Free energy of a spin-1 Heisenberg cluster on an open chain of 6

Quantum spins a, b, c, d, e, f of size 1 have H = ΣJ S·S′ = a·b + c·d + e·f + 2 (b·c + d·e). With ħ and Boltzmann's constant 1, bound F = −T ln Z at T = 2.

Bounds are rounded outwards (lower ones down, upper ones up), and the gaps between them come from the printed numbers.

There are 3⁶ = 729 states. With X = S(S + 1) = 2, the means mₙ of Hⁿ over them are m₁ = 0, m₂ = ΣJ²XX′/3 = (3×2² + 2×4×2²)/3 = 44/3 and, with no triangles, m₃ = −ΣJ³XX′/6 = −(3×2² + 2×8×2²)/6 = −38/3. Exact integer traces give the next ones as 4712/9, −12410/9, 80152/3, −3431134/27.

Adding angular momenta, a·b ≥ −2, 2 b·c ≥ −4, c·d ≥ −2, 2 d·e ≥ −4 and e·f ≥ −2, so H ≥ −14. Parallel spins give the ceiling 7.

Z/729 is the mean over the spectrum of φ(x) = exp(−(1/2)x), whose derivatives alternate in sign. A Gauss, Radau or Lobatto rule replaces the spectrum by a few weighted nodes with the same first K moments. It fixes none, one or both of those two ends as nodes, and the others are the roots of an orthogonal polynomial. By Hermite's remainder it overestimates Z if it has a node at −14, and otherwise underestimates it.
K = 2: Radau gives (11/158) φ(−14) + (147/158) φ(22/21) ≈ 76.35 + 0.55, so F ≥ −21.869.
   Radau gives (147/191) φ(−44/21) + (44/191) φ(7) ≈ 2.194 + 0.007, so F ≤ −14.761.
K = 3: Lobatto gives 0.02619 φ(−14) + 0.7983 φ(−27/25) + 0.1755 φ(7) ≈ 28.72 + 1.37 + 0.01, so F ≥ −19.993.
   Gauss, from the roots of 66x² + 57x − 968, gives 0.4440 φ(−4.286) + 0.5560 φ(3.422) ≈ 3.785 + 0.100, so F ≤ −15.897.
K = 4: Radau, from the roots of 16755x² − 13644x − 216287, gives 0.009038 φ(−14) + 0.5338 φ(−3.209) + 0.4572 φ(4.023) ≈ 9.91 + 2.66 + 0.06, so F ≥ −18.256.
   Radau, from the roots of 7995x² + 35019x − 58354, gives 0.26876 φ(−5.6679) + 0.6294 φ(1.288) + 0.1018 φ(7) ≈ 4.572 + 0.331 + 0.003, so F ≤ −16.364.
K = 5: Lobatto, from the roots of 381900x² + 1031355x − 3480139, gives 0.003813 φ(−14) + 0.35131 φ(−4.6573) + 0.5601 φ(1.957) + 0.08480 φ(7) ≈ 4.181 + 3.606 + 0.211 + 0.003, so F ≥ −17.343.
   Gauss, from the roots of x³ + 2.4905x² − 33.546x − 23.861, gives 0.1517 φ(−6.869) + 0.5659 φ(−0.6860) + 0.2824 φ(5.064) ≈ 4.705 + 0.797 + 0.022, so F ≤ −16.601.
K = 6: Radau, from the roots of x³ + 0.597883x² − 32.0048x + 0.570675, gives 0.001527 φ(−14) + 0.21141 φ(−5.9725) + 0.5492 φ(0.01784) + 0.2379 φ(5.357) ≈ 1.675 + 4.188 + 0.544 + 0.016, so F ≥ −16.904.
   Radau, from the roots of x³ + 6.4515x² − 16.197x − 52.772, gives 0.094658 φ(−7.6663) + 0.4607 φ(−2.086) + 0.3854 φ(3.300) + 0.05920 φ(7) ≈ 4.374 + 1.307 + 0.074 + 0.002, so F ≤ −16.684.

Twenty traces took 0.3 s. Gaps are relative to −T ln 729 − F, which is 3.54 at the last row's midpoint, and K = 11 is skipped.
K | F ≥ | F ≤ | gap
6 | −16.904 | −16.684 | 6.2%
7 | −16.776 | −16.715 | 1.7%
8 | −16.739 | −16.724 | 0.42%
9 | −16.7294 | −16.7264 | 0.085%
10 | −16.72755 | −16.72695 | 0.017%
12 | −16.727076 | −16.727060 | 0.00045%
13 | −16.7270652 | −16.7270630 | 6.2×10⁻⁵%
For the lower bound at K = 6, the floor −10.24 from a certified diagonalization gives −16.773.

Lieb's coherent-state bounds put Z/729 between those of classical spins of lengths S and S + 1. On this tree they are products of sinh(u)/u over bonds, where u is |J|/T times the two lengths. The shorter spins have u = 1/2 (×3), 1 (×2) and the longer ones 2 (×3), 4 (×2), so −24.44 ≤ F ≤ −14.07.

The susceptibility has χT = tr M²e^(−H/T)/Z, with M = ΣSᶻ. The same rules bound that trace, on the spectrum weighted by M², and it is divided by the opposite bound on Z. The mean of M² over all states is ΣX/3 = 4, that of M²H is (2/9)ΣJXX′ = 56/9, and higher powers of H give 1708/27, 5048/27, 172996/81, 1518872/243. With K = 12:
T | F ≥ | F ≤ | χT ≥ | χT ≤
8 | −53.673 | −53.672 | 3.269 | 3.270
4 | −28.245 | −28.244 | 2.664 | 2.665
2 | −16.728 | −16.727 | 1.870 | 1.872
1 | −12.334 | −12.324 | 1.20 | 1.24
1/2 | −11.61 | −10.89 | 0.18 | 5.83